Anisotropic two-mode Rabi model with a Stark term: second level of a sector

A doublet (σz = ±1, σ₊ = σ₋† = |↑⟩⟨↓|) couples to untruncated oscillators a and b. In units of a's quantum,
H = a†a + b†b + 2.5σz − 0.25σz a†a + 0.4(abσ₊ + a†b†σ₋) + 0.25(a†b†σ₊ + abσ₋).
Enclose the second-lowest eigenvalue E among the states that H connects to |0,0,↓⟩ (no quanta in a, none in b).

Bounds are rounded outwards (lower ones down, upper ones up). Gaps and percentage errors come from the printed numbers.

abσ₊ annihilates |0,0,↓⟩, and a†b†σ₊ and a†b†σ₋ alternately generate |0,0,↓⟩, |1,1,↑⟩, |2,2,↓⟩, |3,3,↑⟩, |4,4,↓⟩, …. In this chain d(n) = ⟨n|H|n⟩ and β(n) = ⟨n−1|H|n⟩², counting sites from 0.
|2j,2j,↓⟩: d(2j) = 2j + 2j − 2.5 + 0.25(2j) = 4.5j − 2.5, β(2j) = 0.16(2j)².
|2j+1,2j+1,↑⟩: d(2j+1) = (2j+1) + (2j+1) + 2.5 − 0.25(2j+1) = 3.5j + 4.25, β(2j+1) = 0.0625(2j+1)².
Thus d = −2.5, 4.25, 2, 7.75, 6.5, 11.25, 11, 14.75, … and β = 0, 0.0625, 0.64, 0.5625, 2.56, 1.5625, 5.76, 3.0625, ….

For any weight q > 0, a link can lower the energy by at most qψ(n)² + (β/q)ψ(n−1)², by a completed square. So H ≥ diag R, with R(n) = d(n) − q(n) − β(n+1)/q(n+1) and q(0) = 0. For the tail, q(2j) = 2j and q(2j+1) = 2j+1 give
R(2j) = 4.5j − 2.5 − 2j − 0.0625(2j+1) = 2.375j − 2.5625,
R(2j+1) = 3.5j + 4.25 − (2j+1) − 0.16(2j+2) = 1.18j + 2.93.
Beyond site 5, R(n) ≥ R(6) = 4.5625 ≥ x = 1.652, so there the pivots of H − x, eliminated inwards by p(n) = d(n) − x − β(n+1)/p(n+1), are at least q(n). From q(6) = 6, rounding down:
p(5): 9.598 − 5.76/6 → 8.638
p(4): 4.848 − 1.5625/8.638 → 4.667
p(3): 6.098 − 2.56/4.667 → 5.549
p(2): 0.348 − 0.5625/5.549 → 0.246
p(1): 2.598 − 0.64/0.246 → −0.004
p(0): −4.152 + 0.0625/0.004 → 11.473
With one negative pivot, Sylvester's law of inertia allows at most one level below x, so E ≥ 1.652.

Cutting the chain after site 5 can only raise each level (Ritz). At x = 1.654, rounding up:
p(5): 9.596 → 9.596
p(4): 4.846 − 1.5625/9.596 → 4.684
p(3): 6.096 − 2.56/4.684 → 5.55
p(2): 0.346 − 0.5625/5.55 → 0.245
p(1): 2.596 − 0.64/0.245 → −0.016
p(0): −4.154 + 0.0625/0.016 → −0.247
Two are negative, so E < 1.654.

Likewise, with more digits and enough sites to converge, for levels 1 to 3:
level | uncoupled | lower | upper
1 | −2.5 | −2.5095 | −2.5094
2 | 2 | 1.6535 | 1.6536
3 | 4.25 | 4.4874 | 4.4875
Levels 2 and 3 stay at least 2.83 apart.

Levels 1 to 3 have the mean spacing D ≈ 3.50. Each row is a separate certificate, whose pivots keep more digits than the worked ones.
last site kept | lower (pivots) | upper (chain cut there) | gap/D | time
1 | −0.19 (tail) | 4.26 | 1.3 | 3 ms
2 | 1.57 | 1.75 | 0.051 | 4 ms
3 | 1.6520 | 1.6618 | 0.0028 | 4 ms
4 | 1.65327 | 1.65388 | 1.7e-4 | 6 ms
6 | 1.6535508 | 1.6535520 | 3.4e-7 | 4 ms
7 | 1.653551302 | 1.653551369 | 1.9e-8 | 3 ms
(tail): set by the least R further out.

The uncertified eigenvector's largest weights are 89.7% on |2,2,↓⟩ and 8.4% on |1,1,↑⟩, with ⟨a†a⟩ ≈ 1.94, ⟨b†b⟩ ≈ 1.94 and ⟨σz⟩ ≈ −0.799. Second-order perturbation theory about site 2 gives 2 − 0.64/2.25 − 0.5625/5.75 ≈ 1.618, which is too low by 1.0% of D.